Casimir bounds for spins 1 on a polyhedron of 6 triangles, 4 quadrilaterals and 2 pentagons

All 12 sites have spin s = 1. H = Σ J Sᵢ·Sⱼ over 22 bonds:
J = 1 on the path 1–2–…–12, 1–6, 1–11, 2–4, 2–5, 3–10, 4–8, 5–7, 6–12, 7–12, 9–11, 9–12
Bound E₀, the lowest of its 531,441 energies, by splitting H into solvable pieces.

Bounds are rounded outwards (lower ones down, upper ones up). Gaps, the slack and its shares come from the printed numbers.

If H is a sum of pieces, E₀ is at least the sum of their lowest eigenvalues. S(A) sums the spins on the sites A, so S(A)² = Σ s(s+1) + 2Σ Sᵢ·Sⱼ. Two such spins of sizes a and b, coupled to c (written a ⊗ b → c), have S(A)·S(B) = [c(c+1) − a(a+1) − b(b+1)]/2. Images are under the 4 symmetries generated by (1 8)(2 4)(6 7)(9 11) and (1 8)(2 9)(3 10)(4 11)(5 12)(6 7).

Minimizing each bond, E₀ ≥ −22×1×(1 + 1) = −44. That would need S₂·S(1,3,4,5) = −4×2 = −8, below its minimum −5.

A star is a site with some of its neighbours. A linear program shares the couplings among stars:
  0.5 S₂·S(1,3,4,5) ≥ −0.5×1×(4 + 1) = −2.5; likewise S₄·S(2,3,5,8), S₉·S(8,10,11,12) and S₁₁·S(1,9,10,12)
  0.5 S₅·S(2,4,6,7) ≥ −0.5×1×(4 + 1) = −2.5; likewise S₁₂·S(6,7,9,11)
  0.5 S₆·S(1,5,7,12) ≥ −0.5×1×(4 + 1) = −2.5; likewise S₇·S(5,6,8,12)
  0.5 S₁·S(2,6,11) ≥ −0.5×1×(3 + 1) = −2; likewise S₈·S(4,7,9)
  0.5 S₃·S(2,4,10) ≥ −0.5×1×(3 + 1) = −2; likewise S₁₀·S(3,9,11)
Pairs in several pieces get their full J: 2×0.5 = 1 on 1–2, 1–6, 2–3, 2–4, 2–5, 3–10, 5–6, 6–7 (and pairs equivalent by symmetry). So E₀ ≥ −4×2.5 − 2×2.5 − 2×2.5 − 2×2 − 2×2 = −28. No weights do better: ⟨Sᵢ·Sⱼ⟩ = −1.5 on 1–2, 1–11, 2–5, 4–5, 4–8, 8–9, 9–12, 11–12; −1 on 1–6, 2–3, 2–4, 3–4, 5–6, 5–7, 6–12, 7–8, 7–12, 9–10, 9–11, 10–11; −2 on 3–10, 6–7 obeys all such inequalities at this energy. But it makes S(2,4,5)² = 6 + 2×(−1 − 2×1.5) = −2, below its minimum 0.

Adding triangles:
  0.5 S₅·S(2,4,6,7) ≥ −0.5×1×(4 + 1) = −2.5; likewise S₁₂·S(6,7,9,11)
  S₁·S(2,6,11) ≥ −1×(3 + 1) = −4; likewise S₈·S(4,7,9)
  0.5 S₃·S(2,4,10) ≥ −0.5×1×(3 + 1) = −2; likewise S₁₀·S(3,9,11)
  0.25 S(2,3,4)² ≥ 0; likewise S(9,10,11)²
  0.25 S(2,4,5)² ≥ 0; likewise S(9,11,12)²
  0.25 S(5,6,7)² ≥ 0; likewise S(6,7,12)²
Pairs in several pieces get their full J: 2×0.5 = 1 on 2–3, 2–4, 2–5, 3–10, 5–6, 6–7 (and pairs equivalent by symmetry). Subtract the squares' s(s+1) terms, 4.5×2 = 9. So E₀ ≥ −2×2.5 − 2×4 − 2×2 − 9 = −26. Bicliques such as S(1,5)·S(2,6) gain nothing.

Any state's mean energy bounds E₀ from above. A collinear state with 2, 4, 6, 7, 9, 11 down frustrates 2–4, 3–10, 6–7, 9–11 and gives −18×1 + 4×1 = −14. In a coupled state Sᵢ acts as gᵢS(A) (projection theorem), with g = 1 at first. Joining A to B adds the energy K times the product S(A)·S(B), where K = Σ J gᵢgⱼ over the bonds between them:
  Align S(2,6,11) to 3: g = 1/3.
  Align S(3,5,8) to 3: g = 1/3.
  S₁ with S(2,6,11), 1 ⊗ 3 → 2: product (6 − 2 − 12)/2 = −4, K = 3×1×(1/3) = 1, energy −4; g scales by (2 − 4)/6 = −1/3 and 4/3.
  S(1,2,6,11) with S₉, 2 ⊗ 1 → 3: product (12 − 6 − 2)/2 = 2, K = 1×(4/9) = 4/9, energy 8/9; g scales by (6 + 2)/12 = 2/3 and 1/3.
  S(1,2,6,9,11) with S₁₀, 3 ⊗ 1 → 2: product (6 − 12 − 2)/2 = −4, K = 1×(1/3) + 1×(8/27) = 17/27, energy −68/27; g scales by (12 − 4)/6 = 4/3 and −1/3.
  S(3,5,8) with S₄, 3 ⊗ 1 → 2: product (6 − 12 − 2)/2 = −4, K = 3×1×(1/3) = 1, energy −4; g scales by (12 − 4)/6 = 4/3 and −1/3.
  S(3,4,5,8) with S₁₂, 2 ⊗ 1 → 3: product (12 − 6 − 2)/2 = 2, K = 0, energy 0; g scales by (6 + 2)/12 = 2/3 and 1/3.
  S(1,2,6,9,10,11) with S₇, 2 ⊗ 1 → 3: product (12 − 6 − 2)/2 = 2, K = 1×(32/81) = 32/81, energy 64/81; g scales by (6 + 2)/12 = 2/3 and 1/3.
  S(1,2,6,7,9,10,11) with S(3,4,5,8,12), 3 ⊗ 3 → 0: product (0 − 12 − 12)/2 = −12, K = 569/729, energy −2276/243.
So E₀ ≤ −2×4 + 8/9 − 68/27 + 64/81 − 2276/243 = −4424/243, with S = 0.

method | certified E₀ | relative gap to −19.587
22 bonds | ≥ −44.000 | 125%
+ 104 stars | ≥ −28.000 | 43%
+ 6 triangles | ≥ −26.000 | 33%
+ 7 bicliques | ≥ −26.000 | 33%
+ mixtures of S(A)², S(B)², S(A)·S(B) on pairs, ≤ 6 connected sites, stars or bicliques (0.2 s) | ≥ −22.070 | 13%
SDP, ⟨O†O⟩ ≥ 0 for O linear in the spins (23 moments, <0.1 s) | ≥ −28.679 | 46%
SDP, O quadratic (630 moments, 0.5 s) | ≥ −20.284 | 3.6%
collinear | ≤ −14.000 | 29%
coupled | ≤ −18.205 | 7.1%
matrix-product state (80 multiplets kept, S = 0, 2 s) | ≤ −19.587 | 0

Uncertified ⟨Sᵢ·Sⱼ⟩, averaged over images, in the matrix-product state (coupled state in brackets): −1.161 (−1.263) on 1–2, −1.390 (−1.259) on 1–6, −1.395 (−1.197) on 2–3, 0.800 (0.796) on 2–4, −1.127 (−1.127) on 2–5, 0.174 (0.790) on 3–10, −1.148 (−1.127) on 5–6, 0.740 (0.790) on 6–7. The last split's slack, −19.587 + 26 = 6.413, divides among its pieces by how far their means in that state (from unrounded correlations) exceed their minima:
piece | mean | minimum | share with images
0.25 S(2,4,5)² | 0.77 | 0 | 24%
0.25 S(5,6,7)² | 0.72 | 0 | 22%
0.5 S₃·S(2,4,10) | −1.31 | −2 | 22%
0.25 S(2,3,4)² | 0.51 | 0 | 16%
S₁·S(2,6,11) | −3.71 | −4 | 9%
0.5 S₅·S(2,4,6,7) | −2.27 | −2.5 | 7%